Boundary terms in a cluster bound for the spinless t–V model on the chain at n = 1/2

Spinless fermions move on an infinite one-dimensional lattice. The bonds are j–(j+1). Each site has two bonds.

  H = Σ_bonds [−t T_ij + V q_i q_j],

with T_ij = c†_i c_j + h.c. and q_i = n_i − ½. Here t = 1 and V = 6. There are n = 1/2 fermions per site, and e is the ground-state energy per site.

Take 6 consecutive sites, numbered 1 to 6. Which equalities between the means of equivalent operators raise its lower bound on e most, starting from equal weights?

Bounds are rounded outwards (lower ones down, upper ones up). Gaps and percentages come from the printed numbers.

Averaging a ground state over the lattice's symmetries keeps its energy and gives equivalent terms equal means. So if a cluster operator h has the same total coefficient, for each type of term, as one cell of H, then e = ⟨h⟩, which is at least the lowest level λ of h over all sectors of particle number. Particle–hole symmetry makes a chemical potential unnecessary. A cluster's means refer to the lowest state of h, or to a mixture if there are several. The cluster has the bonds 12 23 34 45 56. Equal weights give
  h = −0.2(T_12 + T_23 + T_34 + T_45 + T_56) + 1.2(q_1 q_2 + q_2 q_3 + q_3 q_4 + q_4 q_5 + q_5 q_6),
and e ≥ −1.7644. The largest sector has 20 states. Some of the means that should agree are (uncertified)
  T_12 0.696, T_23 0.249, T_34 0.559;
  q_1 q_2 −0.241, q_2 q_3 −0.174, q_3 q_4 −0.232.

Upper bounds come from trial states. Uncorrelated sites, filled at random, have energy 0. A Hartree–Fock state in a doubled cell (densities that differ by up to 0.90 on equivalent sites) gives e ≤ −1.6583. A matrix-product state of bond dimension 16 gives e ≤ −1.6620. A gap is the distance from a lower bound to −1.6620, relative to the energy 1.6620 gained over the uncorrelated sites.

If operators F and G are equivalent in the lattice, a multiple of F − G may be added to h, and the best one forces ⟨F⟩ = ⟨G⟩. Below, operators are averaged over the permutations generated by (1 6)(2 5)(3 4). For the five types of operator whose means disagree most, among simple ones on up to three orbitals, imposing just the most violated relation gives
  T_12 − T_23, with mean 0.447: e ≥ −1.7178;
  T_25 − T_14, with mean 0.141: e ≥ −1.7558;
  q_2 q_3 − q_1 q_2, with mean 0.067: e ≥ −1.7144;
  q_2 q_5 − q_1 q_4, with mean 0.040: e ≥ −1.7444;
  q_3 T_46 − q_2 T_35, with mean 0.037: e ≥ −1.7493.
Each step below makes such trials and keeps the best, reoptimizing all coefficients.
step | F | G | ⟨F⟩, ⟨G⟩ before | both after | lower bound | its rise as a share of the starting gap
1 | q_2 q_3 | q_1 q_2 | −0.174, −0.241 | −0.220 | −1.7144 | 49%
2 | q_2 q_5 | q_1 q_4 | −0.163, −0.191 | −0.183 | −1.7008 | 13%
3 | q_3 T_24 | q_2 T_13 | −0.038, −0.046 | −0.041 | −1.6986 | 2.1%
4 | T_14 | T_25 | −0.107, −0.118 | −0.111 | −1.6985 | 0.1%

Steps 2, 3 and 4 bring in operators that h did not contain. Rounded to three decimals, the final certificate adds to h
  1.289(q_2 q_3 − q_1 q_2) + 0.787(q_2 q_5 − q_1 q_4) + 0.623(q_3 T_24 − q_2 T_13) + 0.023(T_14 − T_25).
With 0, 1, 2, … fermions the lowest levels are about 1.50, −0.43, −1.64, −1.698, −1.64, −0.43, 1.50. The proved minimum gives e ≥ −1.6985.

Optimizing the weights of H's terms imposes 4 relations and gives −1.6985. Whole families add next to nothing to that. The trials were of T_ij, q_i q_j and q_k T_ij, alone and in combination.

The gap 0.0365 of the best bound splits among the terms of H by the difference of their uncertified means:
term | coefficient per site | mean in the bound | in the best trial state | part of the gap
T_ij | −1 | 0.3935 | 0.3149 | 0.079
q_i q_j | 6 | −0.2175 | −0.2245 | −0.042

Result: −1.6985 ≤ e ≤ −1.6620, a gap of 2.2%. The lower bound comes from step 4, as worked above.